Anticommutation bounds for the XYZ model on a ring of 6 with one edge capped

With Pauli matrices X, Y, Z on 7 sites, H is the sum of
XᵢXⱼ + 2YᵢYⱼ − 3ZᵢZⱼ on i–j = 1–2, 1–6, 1–7, 2–3, 2–7, 3–4, 4–5, 5–6
Bound its lowest eigenvalue E₀.

Bounds, including those on the stars' eigenvalues, are rounded outwards (lower ones down, upper ones up). Percentages come from the printed bounds.

The 24 terms alone give E₀ ≥ −8×1 − 8×2 − 8×3 = −48. If strings P anticommute in pairs, (Σ cP)² = Σ c². Split H into such groups, and add up their minima:
  X₁X₂ + 2Y₂Y₃ − 3Z₂Z₇ ≥ −√14
  2Y₁Y₂ + X₁X₆ − 3Z₁Z₇ ≥ −√14
  −3Z₁Z₂ + 2Y₁Y₇ + X₂X₇ ≥ −√14
  2Y₁Y₆ + X₅X₆ ≥ −√5
  −3Z₁Z₆ + 2Y₅Y₆ ≥ −√13
  X₁X₇ + 2Y₂Y₇ ≥ −√5
  X₂X₃ ≥ −1
  −3Z₂Z₃ + 2Y₃Y₄ ≥ −√13
  X₃X₄ − 3Z₄Z₅ ≥ −√10
  −3Z₃Z₄ + X₄X₅ ≥ −√10
  2Y₄Y₅ − 3Z₅Z₆ ≥ −√13
So E₀ ≥ −3×√14 − 2×√5 − 3×√13 − 1 − 2×√10 ≥ −33.839.

Halving some terms between two groups does better:
  0.5X₁X₂ + Y₁Y₆ − 1.5Z₁Z₇ ≥ −√3.5
  0.5X₁X₂ + 2Y₂Y₃ − 3Z₂Z₇ ≥ −√13.25
  Y₁Y₂ − 1.5Z₁Z₆ + X₁X₇ ≥ −√4.25
  Y₁Y₂ − 1.5Z₁Z₇ + X₂X₇ ≥ −√4.25
  −1.5Z₁Z₂ + X₁X₆ + 2Y₁Y₇ ≥ −√7.25
  −1.5Z₁Z₂ + X₂X₃ + 2Y₂Y₇ ≥ −√7.25
  Y₁Y₆ − 1.5Z₅Z₆ ≥ −√3.25
  −1.5Z₁Z₆ + X₅X₆ ≥ −√3.25
  −1.5Z₂Z₃ + X₃X₄ ≥ −√3.25
  −1.5Z₂Z₃ + 2Y₃Y₄ ≥ −2.5
  −3Z₃Z₄ + 2Y₄Y₅ ≥ −√13
  X₄X₅ − 1.5Z₅Z₆ ≥ −√3.25
  −3Z₄Z₅ + 2Y₅Y₆ ≥ −√13
So E₀ ≥ −√3.5 − √13.25 − 2×√4.25 − 2×√7.25 − 4×√3.25 − 2.5 − 2×√13 ≥ −31.942.

Or split H into stars, each with half of each of one site's bonds. Their lowest eigenvalues are at least −4.733 for {1,2} and −3.202 for {3…7}, so E₀ ≥ −25.476.

From above, take a stabilizer state with Z₁Z₂ = Z₁Z₆ = Z₁Z₇ = Z₂Z₃ = Z₃Z₄ = Z₄Z₅ = +1. Then Z₂Z₇ = Z₁Z₂·Z₁Z₇ = +1 and Z₅Z₆ = Z₁Z₂·Z₁Z₆·Z₂Z₃·Z₃Z₄·Z₄Z₅ = +1. The other 16 terms average 0, as each anticommutes with one of these (X₁X₂ with Z₁Z₆, Y₁Y₂ with Z₁Z₆, X₁X₆ with Z₁Z₂, Y₁Y₆ with Z₁Z₂, X₁X₇ with Z₁Z₂, Y₁Y₇ with Z₁Z₂, X₂X₃ with Z₁Z₂, Y₂Y₃ with Z₁Z₂, …). So E₀ ≤ −8×3 = −24.

Diagonalization certifies −24.52706 ≤ E₀ ≤ −24.52705. Relative to that upper bound, the groups are 30% off, the stars 3.9% and the stabilizer state 2.1%. A moment bound minimizes ⟨H⟩ requiring only ⟨O†O⟩ ≥ 0, for O in the span of 1 and:
  the 21 single Paulis (36 moments after symmetry): E₀ ≥ −43.238, 76% off
  the 24 terms, knowing only which anticommute (Lovász): E₀ ≥ −31.250, 27% off
  the terms, with their true products (111 moments): E₀ ≥ −24.822, 1.2% off
  + all strings on a site or bond (228 moments): E₀ ≥ −24.676, 0.61% off
  + products of touching terms (555 moments, 0.5 s): E₀ ≥ −24.52743, 0.0015% off
  + products of any two terms (951 moments, 5 s): E₀ ≥ −24.52706, <0.001% off

Uncertified means of each type of term:
term | Lovász | last relaxation | a ground state
XX | −0.460 | 0.127 | 0.127
YY | −0.565 | −0.135 | −0.135
ZZ | 0.772 | 0.975 | 0.975